Lower bounds from smaller clusters, for charges (+3, +1, −1, −1, −2) of masses (∞, 10, 10, 2, 1) in a plane

Five point charges move in a continuous plane, with H = Σ pᵢ²/2mᵢ + Σᵢ<ⱼ qᵢqⱼ/rᵢⱼ and ħ = 1. Particles 1 to 5 have charges +3, +1, −1, −1, −2 and masses ∞, 10, 10, 2, 1. E is the bottom of the spectrum. Labels such as 13 name groups of particles. Bound E by splitting H.

Bounds are rounded outwards (lower ones down, upper ones up). Gaps, and percentages of them, come from the printed numbers.

If H is split into pieces, E is at least the sum of their ground energies. An attraction −g/r with kinetic energy νk²/2, where the momentum k is conjugate to the separation, has the ground energy −2g²/ν. An isolated pair has ν = 1/mᵢ + 1/mⱼ:
attracting pairs | g | ν | energy alone
13 | 3 | 0.1 | −180
14 | 3 | 0.5 | −36
15 | 6 | 1 | −72
23 | 1 | 0.2 | −10
24 | 1 | 0.6 | −10/3
25 | 2 | 1.1 | −80/11

Drop the repulsions (12, 34, 35, 45) and divide each particle's kinetic energy equally among its attractions. Rounded down, the pairs get ν₁₃ = 0.05; ν₁₄ = 0.25; ν₁₅ = 0.5; ν₂₃ = 1/12; ν₂₄ = 0.2833; ν₂₅ = 8/15, so E ≥ −2[9/0.05 + 9/0.25 + 36/0.5 + 1/(1/12) + 1/0.2833 + 4/(8/15)] ≥ −622.06. Better, particle 2 gives all to 23; 3 gives all to 13; 4 gives 0.75 to 14 and 0.25 to 24; 5 gives 0.75 to 15 and 0.25 to 25. Then ν₁₃ = ν₂₃ = 0.1; ν₁₄ = 0.375; ν₁₅ = 0.75; ν₂₄ = 0.125; ν₂₅ = 0.25, and E ≥ −2[9/0.1 + 9/0.375 + 36/0.75 + 1/0.1 + 1/0.125 + 4/0.25] = −392.00.

Any combination Σcₙpₙ with cⱼ − cᵢ = 1 (and c₁ = 0) is conjugate to the separation of i and j. A semidefinite program picks
k₁₃ = 0.094p₂ + p₃ + 0.013p₄ + 0.016p₅, ν₁₃ = 0.0985
k₁₄ = 0.044p₂ + 0.001p₃ + p₄ + 0.008p₅, ν₁₄ = 0.411
k₁₅ = 0.055p₂ + 0.001p₃ + 0.008p₄ + p₅, ν₁₅ = 0.823
k₂₃ = −0.874p₂ + 0.126p₃ − 0.106p₄ − 0.132p₅, ν₂₃ = 0.088
k₂₄ = −0.251p₂ − 0.004p₃ + 0.749p₄ − 0.037p₅, ν₂₄ = 0.1549
k₂₅ = −0.247p₂ − 0.004p₃ − 0.029p₄ + 0.753p₅, ν₂₅ = 0.307
To three decimals, Σνk² is 0.1p₂² + 0.1p₃² + 0.499p₄² + 0.999p₅², and twice the kinetic energy is 0.1p₂² + 0.1p₃² + 0.5p₄² + p₅². Unrounded, the latter minus the former is positive semidefinite. So E ≥ −2[9/0.0985 + 9/0.411 + 36/0.823 + 1/0.088 + 1/0.1549 + 4/0.307] ≥ −375.72.

A triple can also keep part of a repulsion. Each takes a positive part of the kinetic form, which fixes its three ν (rounded here, with their shares of the isolated values; the rest of each is spent in triples that lack that pair). Its energy is at least inf (hφ)/φ for its Hamiltonian h and any φ > 0 (Barta). Here log φ is a polynomial of 255 terms in compactified distances, and Bernstein expansions verify the infimum. With optimized shares:
134: potential −0.72/r₁₃ − 1.05/r₁₄ + 1/r₃₄, with ν₁₃ = 0.02398 (24%), ν₁₄ = 0.06961 (14%), ν₃₄ = 0.08199 (14%). Its pair 13 alone would have −43.24, and the triple is above −43.859.
135: potential −1.17/r₁₃ − 2.52/r₁₅ + 2/r₃₅, with ν₁₃ = 0.03854 (39%), ν₁₅ = 0.22523 (23%), ν₃₅ = 0.24550 (22%). Its pair 13 alone would have −71.04, and the triple is above −75.525.
145: potential −1.5/r₁₄ − 1.62/r₁₅ + 1.86/r₄₅, with ν₁₄ = 0.2598 (52%), ν₁₅ = 0.2950 (30%), ν₄₅ = 0.4705 (31%). Its pair 15 alone would have −17.79, and the triple is above −18.044.
245: potential −0.17/r₂₄ − 0.1/r₂₅ + 0.14/r₄₅, with ν₂₄ = 0.04928 (8.2%), ν₂₅ = 0.02410 (2.2%), ν₄₅ = 0.00962 (0.64%). Its pair 24 alone would have −1.173, and the triple is above −1.196.
123: potential −1.11/r₁₃ − 1/r₂₃ + 1.05/r₁₂, with ν₁₃ = 0.03747 (37%), ν₂₃ = 0.06999 (35%), ν₁₂ = 0.01432 (14%). Its pair 13 alone would have −65.76, and the triple is above −66.225.
124: potential −0.45/r₁₄ − 0.83/r₂₄ + 0.45/r₁₂, with ν₁₄ = 0.1548 (31%), ν₂₄ = 0.2769 (46%), ν₁₂ = 0.0226 (23%). Its pair 24 alone would have −4.976, and the triple is above −6.034.
125: potential −1.86/r₁₅ − 1.9/r₂₅ + 1.5/r₁₂, with ν₁₅ = 0.4755 (48%), ν₂₅ = 0.6542 (59%), ν₁₂ = 0.0335 (34%). Its pair 15 alone would have −14.55, and the triple is above −20.921, by a smaller φ of 71 terms.
No attraction goes to 234 or 235. So E ≥ −43.859 − 75.525 − 18.044 − 1.196 − 66.225 − 6.034 − 20.921 ≥ −231.81.

From above, 300 correlated Gaussians give E ≤ −220.83, in ball arithmetic. Relative to that energy:
pieces | E ≥ | gap | seconds
pairs, equal shares | −622.06 | 182% | –
pairs, tuned shares | −392.00 | 78% | –
pairs, mixed momenta | −375.72 | 70% | 0.07
triples | −231.81 | 5.0% | 420
Thus −231.81 ≤ E ≤ −220.83, from the row for triples. Triples close 93% of the gap that pairs leave.

The rest is uncertified. The triples' own trial energies add up to −228.58, so up to about 29% of their gap comes from bounding them, and the rest from the splitting. With the repulsions dropped, the best triples would give about −365. In the Gaussian state the repulsion is 18.3 (12), 11.1 (34), 28.8 (35) and 13.4 (45), or 46% of the pairs' gap of 154.89. Each triple's mean in that state exceeds its bound. The last column is the loss, relative to |E|, of the best splitting without that triple and its copies.
triple | mean | excess, over all copies | loss without it
134 | −43.076 | 0.783 | 5.9%
135 | −73.922 | 1.603 | 15%
145 | −15.759 | 2.285 | 4.5%
245 | −0.384 | 0.812 | under 0.5%
123 | −65.280 | 0.945 | 7.6%
124 | −4.757 | 1.277 | 0.76%
125 | −17.653 | 3.268 | 6.4%

The relaxations' optimal ⟨1/r⟩, beside the Gaussian state's:
pairs | coupling | pairs' optimum | triples' optimum | Gaussians
12 | +3 | dropped | 6.7 | 6.09
13 | −3 | 122 | 120 | 119
14 | −3 | 29.2 | 12 | 11.8
15 | −6 | 29.2 | 15 | 15.5
23 | −1 | 45.5 | 8.2 | 6.19
24 | −1 | 25.8 | 11 | 7.19
25 | −2 | 26.1 | 10 | 7.52
34 | +1 | dropped | 10 | 11.1
35 | +2 | dropped | 13 | 14.4
45 | +2 | dropped | 4.3 | 6.70